Order of two Bloch levels at M in a hexagonal lattice with space group P6₃mc

A particle in the infinite continuum has H = −∇² + V, with

V = 0.3 C₁ − 0.2 C₂
C₁ = [sin x − sin y − sin(x − y)] sin z
C₂ = [sin 2x − sin 2y − sin(2x − 2y)] cos z

The coordinates are the phases bᵢ·r of the cell's reciprocal basis, so ∇² = ∂x² + ∂x∂y + ∂y² + 1.5∂z², with energies in units of ħ²b₁²/2m. Reciprocal vectors G = (h, j, l) have integer entries, and |G|² = h² + hj + j² + 1.5l².

At Bloch vector k = (1/2, 0, 0), sector A is even under (x, y, z) → (x, x − y, z), and odd under (−x, −x + y, z + π). Sector B is even under (−x, −x + y, z + π) and (x, x − y, z). Bound their lowest levels, E_A and E_B, and Δ = E_B − E_A.

Bounds are rounded outwards (lower ones down, upper ones up). Percentages and bounds on Δ come from the printed numbers.

Term by term V ≥ −(0.3×3 + 0.2×3) = −1.5, and subdividing the cell proves V ≥ v = −0.937.

Sector A has symmetrized waves of kinetic energy 0.25, 1.75, 1.75, …, of which 17 are needed.

function | kinetic energy t | mean square
f₁ = sin(x/2) | 0.25 | 1/2
f₂ = sin(3x/2 − y) + sin(x/2 + y) | 1.75 | 1
f₃ = cos(x/2) sin z | 1.75 | 1/4
f₄ = cos(x/2 − y) sin z | 2.25 | 1/4
f₅ = cos(3x/2 − y) sin z + cos(x/2 + y) sin z | 3.25 | 1/2
f₆ = sin(3x/2 − 2y) − sin(x/2 − 2y) | 3.25 | 1
f₇ = cos(3x/2) cos z | 3.75 | 1/4
f₈ = cos(3x/2) sin z | 3.75 | 1/4
f₉ = cos(3x/2 − 2y) cos z + cos(x/2 − 2y) cos z | 4.75 | 1/2
f₁₀ = sin(x/2) cos 2z | 6.25 | 1/4
f₁₁ = cos(5x/2 − 2y) cos z + cos(x/2 + 2y) cos z | 6.75 | 1/2
f₁₂ = cos(5x/2) cos z | 7.75 | 1/4
f₁₃ = sin(3x/2 − y) sin 2z + sin(x/2 + y) sin 2z | 7.75 | 1/2
f₁₄ = sin(3x/2 − y) cos 2z + sin(x/2 + y) cos 2z | 7.75 | 1/2
f₁₅ = sin(3x/2 − 2y) cos 2z − sin(x/2 − 2y) cos 2z | 9.25 | 1/2
f₁₆ = sin(5x/2 − y) sin 2z + sin(3x/2 + y) sin 2z | 10.75 | 1/2
f₁₇ = sin(5x/2 − 3y) sin 2z − sin(x/2 − 3y) sin 2z | 13.75 | 1/2

C₁f₁ = (1/2) f₃ − f₄ + (1/2) f₅ − (1/2) f₈
C₂f₁ = (1/2) f₇ − (1/2) f₉ + (1/2) f₁₁ − (1/2) f₁₂
Vf₁ = 0.15 f₃ − 0.3 f₄ + 0.15 f₅ − 0.1 f₇ − 0.15 f₈ + 0.1 f₉ − 0.1 f₁₁ + 0.1 f₁₂
C₁f₄ = −(1/2) f₁ + (1/4) f₂ − (1/4) f₆ + (1/2) f₁₀ − (1/4) f₁₄ + (1/4) f₁₅
C₂f₄ = −(1/4) f₁₃ + (1/4) f₁₆ − (1/4) f₁₇
Vf₄ = −0.15 f₁ + 0.075 f₂ − 0.075 f₆ + 0.15 f₁₀ + 0.05 f₁₃ − 0.075 f₁₄ + 0.075 f₁₅ − 0.05 f₁₆ + 0.05 f₁₇

So f₁ has energy θ = 0.25, and squared couplings (after normalization) w₃ = 0.15²/2 = 0.01125, w₄ = 0.3²/2 = 0.045, w₅ = 0.15² = 0.0225, w₇ = 0.1²/2 = 0.005, w₈ = 0.15²/2 = 0.01125, w₉ = 0.1² = 0.01, w₁₁ = 0.1² = 0.01 and w₁₂ = 0.1²/2 = 0.005. Orthogonal to f₁ and f₄, H ≥ t + v ≥ 1.75 − 0.937 = 0.813. So E = 0.1875 is a lower bound if the Schur complement of H − E on f₁ and f₄ is nonnegative. Each other function lowers that by at most the product of its couplings over t + v − E, which leaves 1/2 × [[a, b], [b, c]], with
a = 0.0625 − 0.01125/0.6255 − 0.0225/2.1255 − 0.01625/2.6255 − 0.01/3.6255 − 0.01/5.6255 − 0.005/6.6255 ≥ 0.02244
c = 1.03125 − 0.01125/0.6255 − 0.01125/2.1255 − 0.01125/5.1255 − 0.008125/6.6255 − 0.005625/8.1255 − 0.0025/9.6255 − 0.0025/12.6255 ≥ 1.0034
b = −0.15
As a > 0 and ac ≥ b², E_A ≥ 0.1875. From above, f₁ + u f₄ has energy (0.25 − 0.3 u + 1.125 u²)/(1 + 0.5 u²), and u = 0.15 gives E_A ≤ 0.2278.

Sector B starts at t = 0.25, 0.75, 1.75, …, of which 19 are needed.

function | t | mean square
g₁ = cos(x/2) | 0.25 | 1/2
g₂ = cos(x/2 − y) | 0.75 | 1/2
g₃ = cos(3x/2 − y) + cos(x/2 + y) | 1.75 | 1
g₄ = sin(x/2) sin z | 1.75 | 1/4
g₅ = cos(3x/2) | 2.25 | 1/2
g₆ = sin(3x/2 − y) sin z + sin(x/2 + y) sin z | 3.25 | 1/2
g₇ = sin(3x/2) sin z | 3.75 | 1/4
g₈ = sin(3x/2) cos z | 3.75 | 1/4
g₉ = sin(3x/2 − 2y) cos z − sin(x/2 − 2y) cos z | 4.75 | 1/2
g₁₀ = cos(x/2) cos 2z | 6.25 | 1/4
g₁₁ = sin(5x/2 − 2y) cos z + sin(x/2 + 2y) cos z | 6.75 | 1/2
g₁₂ = cos(x/2 − y) cos 2z | 6.75 | 1/4
g₁₃ = sin(5x/2) cos z | 7.75 | 1/4
g₁₄ = cos(3x/2 − y) cos 2z + cos(x/2 + y) cos 2z | 7.75 | 1/2
g₁₅ = cos(3x/2) cos 2z | 8.25 | 1/4
g₁₆ = cos(3x/2) sin 2z | 8.25 | 1/4
g₁₇ = cos(3x/2 − 2y) sin 2z + cos(x/2 − 2y) sin 2z | 9.25 | 1/2
g₁₈ = cos(5x/2 − 2y) sin 2z + cos(x/2 + 2y) sin 2z | 11.25 | 1/2
g₁₉ = cos(5x/2) sin 2z | 12.25 | 1/4

C₁g₁ = (1/2) g₄ − (1/2) g₆ + (1/2) g₇
C₂g₁ = (1/2) g₈ − (1/2) g₉ − (1/2) g₁₁ + (1/2) g₁₃
Vg₁ = 0.15 g₄ − 0.15 g₆ + 0.15 g₇ − 0.1 g₈ + 0.1 g₉ + 0.1 g₁₁ − 0.1 g₁₃
C₁g₄ = (1/4) g₁ − (1/2) g₂ + (1/4) g₃ − (1/4) g₅ − (1/4) g₁₀ + (1/2) g₁₂ − (1/4) g₁₄ + (1/4) g₁₅
C₂g₄ = (1/4) g₁₆ − (1/4) g₁₇ + (1/4) g₁₈ − (1/4) g₁₉
Vg₄ = 0.075 g₁ − 0.15 g₂ + 0.075 g₃ − 0.075 g₅ − 0.075 g₁₀ + 0.15 g₁₂ − 0.075 g₁₄ + 0.075 g₁₅ − 0.05 g₁₆ + 0.05 g₁₇ − 0.05 g₁₈ + 0.05 g₁₉

Here θ = 0.25, and w₄ = 0.15²/2 = 0.01125, w₆ = 0.15² = 0.0225, w₇ = 0.15²/2 = 0.01125, w₈ = 0.1²/2 = 0.005, w₉ = 0.1² = 0.01, w₁₁ = 0.1² = 0.01 and w₁₃ = 0.1²/2 = 0.005. Keeping g₁ and g₄, with E = −0.211 below 0.75 − 0.937:
a = 0.461 − 0.0225/2.524 − 0.01625/3.024 − 0.01/4.024 − 0.01/6.024 − 0.005/7.024 ≥ 0.4418
c = 0.9805 − 0.0225/0.024 − 0.01125/1.024 − 0.005625/1.524 − 0.0028125/5.524 − 0.01125/6.024 − 0.005625/7.024 − 0.0040625/7.524 − 0.0025/8.524 − 0.0025/10.524 − 0.00125/11.524 ≥ 0.0239
b = 0.075
As a > 0 and ac ≥ b², E_B ≥ −0.211. From above, g₁ + u g₄ has energy (0.25 + 0.15 u + 0.875 u²)/(1 + 0.5 u²), and u = −0.1 gives E_B ≤ 0.243.

So far −0.4388 ≤ Δ ≤ 0.0555, which leaves the order open. Now let P project on a sector's n functions of least kinetic energy, listed above or not. Ritz's upper bound ignores the rest. Schur's lower bound keeps the couplings to them, but lowers V to −0.937 among them. Aronszajn's lowers W = V + 0.937 ≥ 0 to WP(PWP)⁻¹PW, and also bounds the second level, which Temple's inequality needs.

sector | n | Ritz (upper) | Schur | Aronszajn | Temple | (upper − best lower)/splitting | time
A | 1 | 0.250 | 0.171 | 0.176 | 0.036 | 344% | 4 ms
A | 4 | 0.243 | 0.179 | 0.184 | 0.138 | 274% | 5 ms
A | 10 | 0.213 | 0.200 | 0.200 | 0.180 | 60% | 5 ms
A | 23 | 0.20409 | 0.20315 | 0.20316 | 0.19938 | 4.3% | 6 ms
A | 53 | 0.203275 | 0.203261 | 0.203261 | 0.203145 | 0.065% | 12 ms
A | 118 | 0.20326237 | 0.20326231 | 0.20326231 | 0.20326149 | 0.00028% | 34 ms
B | 1 | 0.25 | −0.19 | −0.19 | no bound | 2046% | 5 ms
B | 5 | 0.242 | 0.218 | 0.219 | 0.093 | 107% | 5 ms
B | 11 | 0.2294 | 0.2238 | 0.2238 | 0.1721 | 26% | 7 ms
B | 25 | 0.22549 | 0.22466 | 0.22467 | 0.21344 | 3.8% | 12 ms
B | 63 | 0.2247701 | 0.2247656 | 0.2247656 | 0.2246238 | 0.021% | 17 ms
B | 141 | 0.22476593 | 0.22476591 | 0.22476591 | 0.22476528 | 9.3×10⁻⁵% | 62 ms

Hence 0.02150354 ≤ Δ ≤ 0.02150362, and A is lower. Among all the levels at this k (uncertified), E_A is band 1 and E_B is band 2.

First-order perturbation theory gives Δ = 0, missing the splitting. Second order gives 0.25 − 0.01125/1.5 − 0.045/2 − 0.0225/3 − 0.01625/3.5 − 0.01/4.5 − 0.01/6.5 − 0.005/7.5 ≈ 0.20343 for A, which is provably too high, by about 0.78% of |Δ|. For B it gives 0.25 − 0.01125/1.5 − 0.0225/3 − 0.01625/3.5 − 0.01/4.5 − 0.01/6.5 − 0.005/7.5 ≈ 0.22593, which is provably too high, by about 5.4% of |Δ|.

Against E_A ≈ 0.20326, at n = 10 the Ritz value, 0.21260, is 0.00934 too high and the Schur bound, 0.20070, is 0.00256 too low. The omitted part of the state has mean kinetic energy 4.5 and mean potential −0.05 (uncertified), where the bound assumes −0.937. Giving every omitted function the least of their kinetic energies, 3.75, makes the Schur bound 0.19614, which multiplies its error by 2.8. Using the floor −1.5 instead makes the Schur bound 0.19816, which multiplies its error by 2.0.